Choosing moments to bound the energy of a complete bipartite graph of 3 and 4 sites in the attractive Hubbard model

The seven sites have one orbital each, and the 12 bonds are 3–4, 1–4, 1–5, 1–6, 1–7, 2–4, 2–5, 2–6, 2–7, 3–5, 3–6 and 3–7. The Hamiltonian is H = −t Σ hᵢⱼ + U Σ nᵢ↑nᵢ↓, where hᵢⱼ = Σσ (c†ᵢσ cⱼσ + h.c.) hops along a bond. Here t = 1 and U = −6, so energies are in units of t.

E₀ is the lowest energy of this finite lattice model with seven electrons. Which of 10 families of constraints raise a lower bound on it most?

Bounds are rounded outwards (lower ones down, upper ones up), and in the table of candidates, shares between 1.5% and 2% are rounded down. Unless stated otherwise, gaps and percentages come from the printed numbers.

The one-electron levels are ±3.464 and 0 (five times), so seven free electrons leave an open shell, with five in the five orbitals at 0, at a total of −6.93. With the interaction, the best determinant found gives E₀ ≤ −21.932, and a Lanczos vector of spin 1/2 over 1225 determinants gives E₀ ≤ −22.459. Their difference, 0.527, serves as the correlation energy.

A ground state chosen with total Sᶻ = ½ makes the matrix ⟨A†B⟩ positive semidefinite for A, B in any list of operators, and has ⟨A†(Σnᵢ − 7)⟩ = ⟨A†(Sᶻ − ½)⟩ = 0, so the least ⟨H⟩ under these conditions is a lower bound. The first list has 1, cᵢσ, nᵢ, nᵢ↑nᵢ↓, cᵢ↑cᵢ↓, the spins Sᵢ and their adjoints. Averaging over particle–hole conjugation and the 144 permutations of the sites that preserve H leaves 26 unknown moments, and the bound is −24.929, which up to rounding is the free value plus U for three pairs.

At site 4 the equations of motion are
  [c₄↑, H] = −c₁↑ − c₂↑ − c₃↑ − 6n₄↓c₄↑,
  [n₄↓c₄↑, H] = −6n₄↓c₄↑ − (n₄↓c₁↑ − S⁻₄c₁↓ + c†₁↓c₄↑c₄↓) − (n₄↓c₂↑ − S⁻₄c₂↓ + c†₂↓c₄↑c₄↓) − (n₄↓c₃↑ − S⁻₄c₃↓ + c†₃↓c₄↑c₄↓).
They suggest some of these 10 candidates, each taken together with adjoints, spin-rotated images and i ↔ j:
- Hubbard operators: nᵢ↓cᵢ↑ on the 7 sites
- bond hops: c†ᵢσ cⱼσ′ on the 12 bonds
- spin-dressed electrons: Sᶻᵢcⱼ↑ + S⁻ᵢcⱼ↓ on the 12 bonds
- charge-dressed electrons: nᵢcⱼ↑ on the 12 bonds
- pair-dressed holes: c†ⱼ↓cᵢ↑cᵢ↓ on the 12 bonds
- exchange operators: Sᵢ·Sⱼ on the 12 bonds
- assisted hops: Σσ (nᵢ,−σ − ½)c†ᵢσ cⱼσ on the 12 bonds
- distant charge dressings: nᵢcₖ↑ on the 9 pairs i, k two bonds apart
- distant pair dressings: c†ₖ↓cᵢ↑cᵢ↓ on the 9 pairs i, k two bonds apart
- two-site density matrices: ρ ⪰ 0 on the 12 bonds

Each round tries every candidate left. The table gives the share of the remaining gap that it closes, and the best is kept. A row ends when its family is kept. We stop after six rounds. Figures for sets whose bounds aren't printed use unrounded values.

candidate | round 1 | round 2 | round 3 | round 4 | round 5 | round 6
Hubbard operators | 40%
bond hops | 0.1% | 0% | 3% | 5% | 1% | 0.1%
spin-dressed electrons | 0% | 4% | 2% | 0.4% | 3% | 2%
charge-dressed electrons | 0% | 23% | 16% | 13%
pair-dressed holes | 0% | 12% | 12% | 2% | 29%
exchange operators | 0% | 0% | 0% | 0% | 0% | 0%
assisted hops | 7% | 0% | 0% | <0.1% | 0.1% | 0%
distant charge dressings | 0% | 24%
distant pair dressings | 0% | 24% | 45%
two-site density matrices | 7% | 13% | 4% | 1% | 1.9% | 0.2%

round | added | moments | largest block | seconds for the kept set | E₀ ≥ | gap/correlation energy
1 | Hubbard operators | 33 | 6 | 0.05 | −23.935 | 280%
2 | distant charge dressings | 47 | 12 | 0.07 | −23.584 | 213%
3 | distant pair dressings | 61 | 18 | 0.08 | −23.083 | 118%
4 | charge-dressed electrons | 85 | 19 | 0.1 | −23.000 | 103%
5 | pair-dressed holes | 100 | 23 | 0.2 | −22.842 | 73%
6 | spin-dressed electrons | 135 | 27 | 0.2 | −22.833 | 71%

The distant charge dressings work together with the Hubbard operators: they raise the bound by under 0.001 in round 1, but by 0.351 in round 2. Once the distant charge dressings are in, the gain from two-site density matrices falls from 0.190 to 0.045. Leaving one family out of the final set multiplies its gap by 3.3 (Hubbard operators), 1.34 (distant charge dressings), 1.52 (distant pair dressings), 1.62 (charge-dressed electrons), 1.40 (pair-dressed holes) and 1.02 (spin-dressed electrons).

Here are some uncertified moments of the optima found, beside the symmetry-averaged trial state's. Spin correlations are left out where the energy needn't fix them yet.

moment | round 1 | round 2 | round 6 | trial state
⟨n₁↑n₁↓⟩ | 0.362 | 0.390 | 0.392 | 0.412
⟨n₄↑n₄↓⟩ | 0.447 | 0.422 | 0.415 | 0.392
⟨h₁₄⟩ | 0.558 | 0.537 | 0.484 | 0.471
⟨S₁·S₄⟩ | – | – | −0.022 | −0.012

With the multipliers checked in interval arithmetic, the families kept give −22.833 ≤ E₀ ≤ −22.459. For other values of U, here is the bracket with the first list and Hubbard operators, and the share of it that one more family closes.

U | −8 | −2 | 1 | 2 | 4 | 8 | 16
E₀ ≤ | −28.131 | −11.771 | −6.136 | −5.457 | −4.380 | −3.005 | −1.748
E₀ ≥ | −29.703 | −12.544 | −6.442 | −5.987 | −5.171 | −3.905 | −2.441
bond hops | 0% | 0% | 0% | 0% | 0% | 0% | 0%
spin-dressed electrons | 3% | 4% | 89% | 87% | 82% | 79% | 77%
charge-dressed electrons | 22% | 24% | 4% | 5% | 7% | 8% | 7%
pair-dressed holes | 11% | 13% | 0.3% | 1% | 1% | 2% | 2%
exchange operators | 0% | 0% | 0% | 0% | 0% | 0% | 0%
assisted hops | 0% | 0% | 0% | 0% | 0% | 0% | 0%
distant charge dressings | 24% | 24% | 28% | 26% | 22% | 15% | 6%
distant pair dressings | 23% | 23% | 10% | 9% | 6% | 3% | 1%
two-site density matrices | 13% | 13% | 0% | 0% | 0% | 0% | 0%